Building a superpotential for the Cornell potential for bottomonium, one function at a time

In the continuum in three dimensions, H = −0.2∇² + V(r), in GeV and GeV⁻¹, for two quarks of mass 5, with V(r) = −0.25/r + 0.2r. Bound the lowest level E with ℓ = 0 and with ℓ = 1 by factorizing H. Errors are relative to the kinetic energy.

Bounds are rounded outwards (lower ones down, upper ones up). Errors come from the printed numbers, unless stated otherwise; those marked "under" are worst cases, rounded up.

For ℓ = 0 and any φ(r), let A = d/dr − 1/r + φ. On reduced radial functions H = 0.2A†A + L, where L = V + 0.2(φ′ + 2φ/r − φ²), so E ≥ inf L (Barta), as A†A ≥ 0. If the solution of Au = 0 has a finite norm and energy, it gives the upper bound ⟨L⟩. Maximizing inf L is a convex problem. Of 32 candidate terms, each step adds the one that does best and can be rounded and proved in interval arithmetic, with near ties going to the shorter formula. A few of the others, picked by rank, are compared with it, using unrounded and uncertified optima. The tables give each step's bounds, L at a few radii, and the time to round and prove the lower bound. Errors are measured from the middle of the node count's interval.

1. Alone, √(1 + r) leaves an error of 8.7%. Using a constant instead would make it 3.4 times as large, and using 1/(5 + r) instead would make it 5.0 times as large. With φ = 0.76√(1 + r), L = −0.25/r − 0.11552 + 0.08448r + 0.304√(1 + r)/r + 0.076/√(1 + r) ≥ 0.202, tightest at r ≈ 1.0. Here u = r exp(−38(1 + r)^(3/2)/75).
2. Adding r/(25 + r²) removes 95% of the error. That gain would be about as large with e^(−0.2r), 85% with r e^(−0.2r) and under 1% with 1/r. With φ = 0.63√(1 + r) + 4.336r/(25 + r²), L = −0.25/r − 0.07938 + 0.12062r + 0.252√(1 + r)/r + 0.063/√(1 + r) − 1.092672r√(1 + r)/(25 + r²) + 2.6016/(25 + r²) − 5.4945792r²/(25 + r²)² ≥ 0.2239, tightest at r ≈ 0.44 and 1.7. Here u = r (25 + r²)^(−2.168) exp(−0.42(1 + r)^(3/2)).
3. Adding e^(−0.2r) removes 53% of the error. That gain would be 82% as large with r e^(−0.04r²), 11% with r/(0.04 + r²) and under 1% with 1/r. With φ = 0.79√(1 + r) + 1.96r/(25 + r²) − 0.1648e^(−0.2r), φ′ = 0.395/√(1 + r) − 1.96(5 + r)(r − 5)/(25 + r²)² + 0.03296e^(−0.2r) and L ≥ 0.22447, tightest at r ≈ 1.3.
4. Adding √(0.2 + r) removes 97% of the error. That gain would be 97% as large with √r. With φ = 0.986√(1 + r) + 0.01r/(25 + r²) − 0.33522e^(−0.2r) − 0.05607√(0.2 + r), φ′ = 0.493/√(1 + r) − 0.01(5 + r)(r − 5)/(25 + r²)² + 0.067044e^(−0.2r) − 0.028035/√(0.2 + r) and L ≥ 0.224957, tightest at r ≈ 0.23, 0.97 and 2.2.
5. Adding r e^(−0.04r²) removes 50% of the error. That gain would be 59% as large with r/(0.04 + r²). With φ = 0.975√(1 + r) + 0.54r/(25 + r²) − 0.3252e^(−0.2r) − 0.053778√(0.2 + r) − 0.016172r e^(−0.04r²), φ′ = 0.4875/√(1 + r) − 0.54(5 + r)(r − 5)/(25 + r²)² + 0.06504e^(−0.2r) − 0.026889/√(0.2 + r) + 0.00064688(2r² − 25)e^(−0.04r²) and L ≥ 0.2249641, tightest at r ≈ 0.27, 0.91 and 2.1.

A validated node count gives 0.224971221 < E < 0.224971222, with a kinetic energy near 0.263.
step | lower | error | upper | error | L(0.2) | L(0.61) | L(1.1) | L(1.8) | L(3) | time
1 | 0.202 | 8.7% | 0.22581 | 0.32% | 0.386 | 0.218 | 0.203 | 0.226 | 0.295 | 10 ms
2 | 0.2239 | 0.41% | 0.224992 | 0.0079% | 0.2265 | 0.2242 | 0.2246 | 0.2240 | 0.2396 | 30 ms
3 | 0.22447 | 0.19% | 0.2249787 | 0.0028% | 0.22503 | 0.22450 | 0.22450 | 0.22481 | 0.23410 | 90 ms
4 | 0.224957 | 0.0054% | 0.2249712248 | 1.3×10⁻⁶% | 0.224964 | 0.224975 | 0.224958 | 0.224965 | 0.225087 | 0.2 s
5 | 0.2249641 | 0.0027% | 0.2249712217 | under 3×10⁻⁷% | 0.2249903 | 0.2249710 | 0.2249657 | 0.2249664 | 0.2250008 | 0.2 s

Refitting without one term multiplies the final unrounded error by 200 (√(1 + r)), 2.1 (r/(25 + r²)), 73 (e^(−0.2r)), 38 (√(0.2 + r)) and 2.0 (r e^(−0.04r²)). At step 5 the dual optimum (uncertified), the lowest-energy distribution that these terms can't rule out, puts probabilities 0.088, 0.609, 0.301 and 0.002 at r ≈ 0.268, 0.937, 2.05 and 4.75. Its ⟨r⟩ ≈ 1.22 and ⟨V⟩ ≈ −0.0372 compare with the true 1.22 and −0.0378.

For ℓ = 1, L = V + 0.2(φ′ + 4φ/r − φ²).

1. Alone, √(0.5 + r) leaves an error of 7.9%. Using a constant instead would make it 3.3 times as large, and using 1/(5 + r) instead would make it 4.9 times as large. With φ = 0.74√(0.5 + r), L = −0.25/r − 0.05476 + 0.09048r + 0.592√(0.5 + r)/r + 0.074/√(0.5 + r) ≥ 0.515, tightest at r ≈ 2.0. Here u = r² exp(−37(0.5 + r)^(3/2)/75).
2. Adding r/√(25 + r²) removes 96% of the error. That gain would be 92% as large with r/(1 + r²). With φ = 0.458√(0.5 + r) + 1.148r/√(25 + r²), L = −0.25/r − 0.0209764 + 0.1580472r + 0.3664√(0.5 + r)/r + 0.0458/√(0.5 + r) − 0.2103136r√(0.5 + r)/√(25 + r²) + 1.148/√(25 + r²) − 0.2635808r²/(25 + r²) − 0.2296r²/(25 + r²)^(3/2) ≥ 0.53594, tightest at r ≈ 1.0 and 2.4. Here u = r² exp(−229(0.5 + r)^(3/2)/750 − 1.148√(25 + r²)).
3. Adding r e^(−0.04r²) removes 41% of the error. That gain would be 74% as large with r/(25 + r²). With φ = 0.47√(0.5 + r) + 1.3r/√(25 + r²) − 0.04267r e^(−0.04r²), φ′ = 0.235/√(0.5 + r) + 32.5/(25 + r²)^(3/2) + 0.0017068(2r² − 25)e^(−0.04r²) and L ≥ 0.53629, tightest at r ≈ 1.3 and 3.0.

A validated node count gives 0.53678951 < E < 0.53678952, with a kinetic energy near 0.275.
step | lower | error | upper | error | L(0.6) | L(1.3) | L(2) | L(2.8) | L(4) | time
1 | 0.515 | 7.9% | 0.5380 | 0.44% | 0.688 | 0.537 | 0.516 | 0.534 | 0.593 | 20 ms
2 | 0.53594 | 0.31% | 0.536807 | 0.0064% | 0.53862 | 0.53616 | 0.53619 | 0.53636 | 0.5483 | 60 ms
3 | 0.53629 | 0.18% | 0.5367909 | 0.00050% | 0.54347 | 0.53630 | 0.53671 | 0.53634 | 0.53842 | 70 ms

At step 3 the dual optimum (uncertified), the lowest-energy distribution that these terms can't rule out, puts probabilities 0.537 and 0.463 at r ≈ 1.32 and 2.84. Its ⟨r⟩ ≈ 2.02 and ⟨V⟩ ≈ 0.262 compare with the true 2.03 and 0.262.

These factorizations alone put the excitation energy between 0.31131 and 0.31183.